At which order in the interaction does each density-matrix bound fail? Carbonyl sulfide (OCS), (12e, 10o)

The model geometry is linear, with these bond lengths in Å: C–O 1.16; C–S 1.56. H is the Coulomb Hamiltonian of 12 electrons in the 10 active orbitals of a ¹A₁ CASSCF/cc-pVDZ solution, with 9 inner orbitals (7 a₁, 1 b₁, 1 b₂) kept full. The orbitals listed are the canonical Hartree–Fock orbitals of this H. This finite model is defined by its integrals in double precision, and its lower bounds say nothing about the continuum.

Orbitals (C2v labels; main atomic weights):
1 (a₁): σ(C–O); O 2p 61%, C 2s 23%
2 (a₁): σ(C–S); S 3p 45%, C 2p 29%
3 (b₁), 4 (b₂): π(C–O); O 2p 61%, C 2p 34%
5 (b₁), 6 (b₂): mixed π; S 3p 78%, O 2p 16%
7 (b₁), 8 (b₂): π*(C–O, C–S); C 2p 59%, O 2p 21%
9 (a₁): σ*(C–S); S 3p 43%, C 2s 38%
10 (a₁): σ*(C–O); C 2p 36%, O 2p 19%, O 2s 15%, non-valence 13%

The determinant Φ with occupations |2222220000⟩ lies at −510.2869 hartree. E is H's lowest singlet eigenvalue, in millihartree (mEh) from there, and −E will be called the correlation energy. Now let F be Φ's Fock operator and H(λ) = F + λ(H − F), with integrals again in double precision. E(λ) is its lowest singlet eigenvalue minus ⟨Φ|H(λ)|Φ⟩. How do the lower bounds on E(λ)/λ² depend on λ?

Energy bounds are rounded outwards (lower ones down, upper ones up). The gaps and percentages that follow come from the printed numbers.

⟨H⟩ is linear in the one- and two-electron density matrices (the moments), so its minimum under conditions that every state obeys is a lower bound, here certified in interval arithmetic. The minimizing moments are called the optimum. With annihilators a, occupations n = a†a and their total N, ⟨B†B⟩ ≥ 0 for any linear combination B of monomials aa (D), a†a† (Q) or a†a (G). For aaa (T1) or a†aa (T2), the three-electron terms cancel in ⟨B†B + BB†⟩ ≥ 0. The moments are spin-invariant, and obey the sum rules ⟨X(N − 12)⟩ = ⟨XS_z⟩ = 0 for X = 1 or a†a.

The orbital energies are −1055, −752, −655, −655, −412, −412, 257, 257, 436, 1080 mEh. As λ → 0, E/λ² tends to the MP2 energy. In it, moving electrons i,j → a,b gives −c(x² + y² − xy)/Δ, with the repulsion integrals x = (i,a|j,b) and y = (i,b|j,a), the rise Δ in orbital energies, and c = 1, 2 or 4 orderings of the indices. The largest terms are:
3,4 → 7,8: (3,7|4,8) = 109 and (3,8|4,7) = 13, so −4×(109² + 13² − 109×13)/1824 = −23.3
1,3 → 7,10: (1,7|3,10) = 21 and (1,10|3,7) = 108, so −4×(21² + 108² − 21×108)/3047 = −12.9
1,4 → 8,10: (1,8|4,10) = 21 and (1,10|4,8) = 108, so −4×(21² + 108² − 21×108)/3047 = −12.9
5,6 → 7,8: (5,7|6,8) = 64 and (5,8|6,7) = 6, so −4×(64² + 6² − 64×6)/1338 = −11.2
3,3 → 7,7: (3,7|3,7) = 135, so −135²/1824 = −10.0
4,4 → 8,8: (4,8|4,8) = 135, so −135²/1824 = −10.0
2,5 → 7,9: (2,7|5,9) = −3 and (2,9|5,7) = −61, so −4×(3² + 61² − 3×61)/1857 = −7.6
From unrounded integrals, all terms add up to −153.77 (uncertified).

Bounds on E/λ², from above by the numerically exact full-CI state Ψ, with each gap as a share of that correlation energy. Pauli caps each spin orbital at one electron, and – was not solved.
λ | weight of Φ | upper | D+Pauli | DQ | DG | DQG | DQG+T1 | DQG+T1+T2
1/32 | 0.99993 | −153.61 | −269138 (175109%) | −875 (470%) | −178.6 (16%) | −163.12 (6.2%) | −157.62 (2.6%) | –
1/16 | 0.99971 | −153.48 | −136573 (88884%) | −873 (469%) | −178.8 (16%) | −163.12 (6.3%) | −157.56 (2.7%) | –
1/8 | 0.9988 | −153.3118 | −70145 (45653%) | −871 (468%) | −179.3 (17%) | −163.25 (6.5%) | −157.55 (2.8%) | −153.3170 (0.0034%)
1/4 | 0.9953 | −153.2544 | −36689 (23840%) | −870 (468%) | −180.8 (18%) | −163.93 (7.0%) | −157.97 (3.1%) | −153.2818 (0.018%)
1/2 | 0.9809 | −154.2245 | −19601 (12609%) | −884 (473%) | −185.3 (20%) | −166.94 (8.2%) | −160.46 (4.0%) | −154.3796 (0.10%)
1 | 0.913 | −160.526 | −10634 (6524%) | −1043 (550%) | −201.3 (25%) | −179.97 (12%) | −172.36 (7.4%) | −161.571 (0.65%)
2 | 0.366 | −206.67 | −5808 (2710%) | −1716 (730%) | −299.5 (45%) | −254.7 (23%) | −245.1 (19%) | −225.25 (9.0%)
−1/2 | 0.9785 | −161.168 | −30022 (18528%) | −1072 (565%) | −187.0 (16%) | −174.49 (8.3%) | −167.84 (4.1%) | −161.376 (0.13%)
−1 | 0.861 | −188.06 | −16502 (8675%) | −2441 (1198%) | −236.1 (26%) | −224.3 (19%) | −208.7 (11%) | −190.76 (1.4%)
seconds at λ = 1 | – | – | 0.5 | 0.5 | 0.6 | 0.8 | 1.8 | 15

If a gap in E goes as λᵖ, then doubling λ multiplies the gap in E/λ² by 2ᵖ⁻².
conditions | λ | p
D+Pauli | 1/32 to 1/16 | 2 + log₂(136419.52/268984.39) = 1.0
DQ | 1/32 to 1/16 | 2 + log₂(719.52/721.39) = 2.0
DG | 1/32 to 1/16 | 2 + log₂(25.32/24.99) = 2.0
DQG | 1/32 to 1/16 | 2 + log₂(9.64/9.51) = 2.0
DQG+T1 | 1/32 to 1/16 | 2 + log₂(4.08/4.01) = 2.0
DQG+T1+T2 | 1/8 to 1/4 | 2 + log₂(0.0274/0.0052) = 4.4
To judge by these couplings: D+Pauli fails already at first order; DQ, DG, DQG and DQG+T1 get the second-order (MP2) term wrong; DQG+T1+T2 has an error that falls much faster than λ².

An eigenvalue is the least value of a condition's mean square over B with coefficients of norm 1. These are uncertified, like the moments below (– if above −10⁻⁵).
λ | 1/8 | 1/4 | 1/2 | 1 | 2 | −1/2 | −1
G at the DQ optimum | −0.039 | −0.14 | −0.47 | −1.3 | −3.0 | −0.55 | −2.2
T1 at the DQG optimum | −0.00005 | −0.00021 | −0.00096 | −0.0057 | −0.064 | −0.0013 | −0.0098
T2 at the DQG optimum | −0.00009 | −0.00037 | −0.0016 | −0.0091 | −0.10 | −0.0025 | −0.021

At λ = 1/4, the DQ optimum violates G, for example on orbital 2 [σ(C–S)]. For B = a†₂↑a₂↓, B†B = (1−n₂↑)n₂↓ = n₂↓ − n₂↑n₂↓ has the rounded mean 0.000 in Ψ, but −0.002 in that optimum.

At λ = 1/4, the DQG optimum violates T1, for example on orbitals 1 [σ(C–O)], 2 [σ(C–S)] and 10 [σ*(C–O)]. For B = a₁₀↑a₂↑a₁↑ (braces are anticommutators), {B†, B} = n₁↑n₂↑n₁₀↑ + (1−n₁↑)(1−n₂↑)(1−n₁₀↑) = 1 − n₁↑ − n₂↑ − n₁₀↑ + n₁↑n₂↑ + n₁↑n₁₀↑ + n₂↑n₁₀↑ has the mean 0.00002 in Ψ, but −0.00007 in that optimum.

At λ = 1/4, the DQG optimum violates T2, for example on orbitals 2 [σ(C–S)], 9 [σ*(C–S)] and 10 [σ*(C–O)]. Take B₁ = a†₉↓a₁₀↑a₂↑ and B₂ = a†₉↓a₉↑a₂↑.
rounded mean of | Ψ | DQG
{B₁†, B₁} = n₂↑(1−n₉↓)n₁₀↑ + (1−n₂↑)n₉↓(1−n₁₀↑) = n₉↓ − n₂↑n₉↓ + n₂↑n₁₀↑ − n₉↓n₁₀↑ | 0.00053 | 0.00049
{B₂†, B₂} = n₂↑n₉↑(1−n₉↓) + (1−n₂↑)(1−n₉↑)n₉↓ | 0.00017 | 0.00014
{B₁†, B₂} = [n₂↑(1−n₉↓) − (1−n₂↑)n₉↓]a†₁₀↑a₉↑ = (n₂↑ − n₉↓)a†₁₀↑a₉↑ | −0.00027 | −0.00031
In the last column the cross term's size exceeds the Cauchy–Schwarz limit √(0.00049×0.00014) = 0.00026. For B = B₁ + 2B₂, ⟨B†B + BB†⟩ = 0.00049 + 4×0.00014 − 4×0.00031 = −0.00019, against 0.00013 in Ψ.

At λ = 2, the DQ optimum violates G, for example on orbitals 5 [mixed π] and 10 [σ*(C–O)]. For B = a†₅↑a₁₀↓, B†B = (1−n₅↑)n₁₀↓ = n₁₀↓ − n₅↑n₁₀↓ has the mean 0.009 in Ψ, but −0.220 in that optimum.

At λ = −1, the DG optimum violates Q, for example on orbitals 3, 4 [π(C–O)] and 5, 6 [mixed π]. Take B₁ = a†₅↑a†₅↓, B₂ = a†₃↑a†₃↓ and B₃ = a†₄↑a†₆↓.
rounded mean of | Ψ | DG
B₁†B₁ = (1−n₅↑)(1−n₅↓) = 1 − n₅↑ − n₅↓ + n₅↑n₅↓ | 0.009 | 0.030
B₂†B₂ = (1−n₃↑)(1−n₃↓) = 1 − n₃↑ − n₃↓ + n₃↑n₃↓ | 0.011 | 0.021
B₃†B₃ = (1−n₄↑)(1−n₆↓) = 1 − n₄↑ − n₆↓ + n₄↑n₆↓ | 0.002 | 0.002
B₁†B₂ = a₅↓a₅↑a†₃↑a†₃↓ = a†₃↑a†₃↓a₅↓a₅↑ | 0.007 | 0.026
B₁†B₃ = a₅↓a₅↑a†₄↑a†₆↓ = a†₄↑a†₆↓a₅↓a₅↑ | 0.000 | 0.007
B₂†B₃ = a₃↓a₃↑a†₄↑a†₆↓ = a†₄↑a†₆↓a₃↓a₃↑ | 0.000 | −0.007
For B = B₁ − B₂ − B₃, the last column gives ⟨B†B⟩ = 0.030 + 0.021 + 0.002 − 2×0.026 − 2×0.007 − 2×0.007 = −0.027, against 0.008 in Ψ.

The DQ gap is 22 times the DG gap with repulsion (λ = 1), and 47 times it with attraction (λ = −1).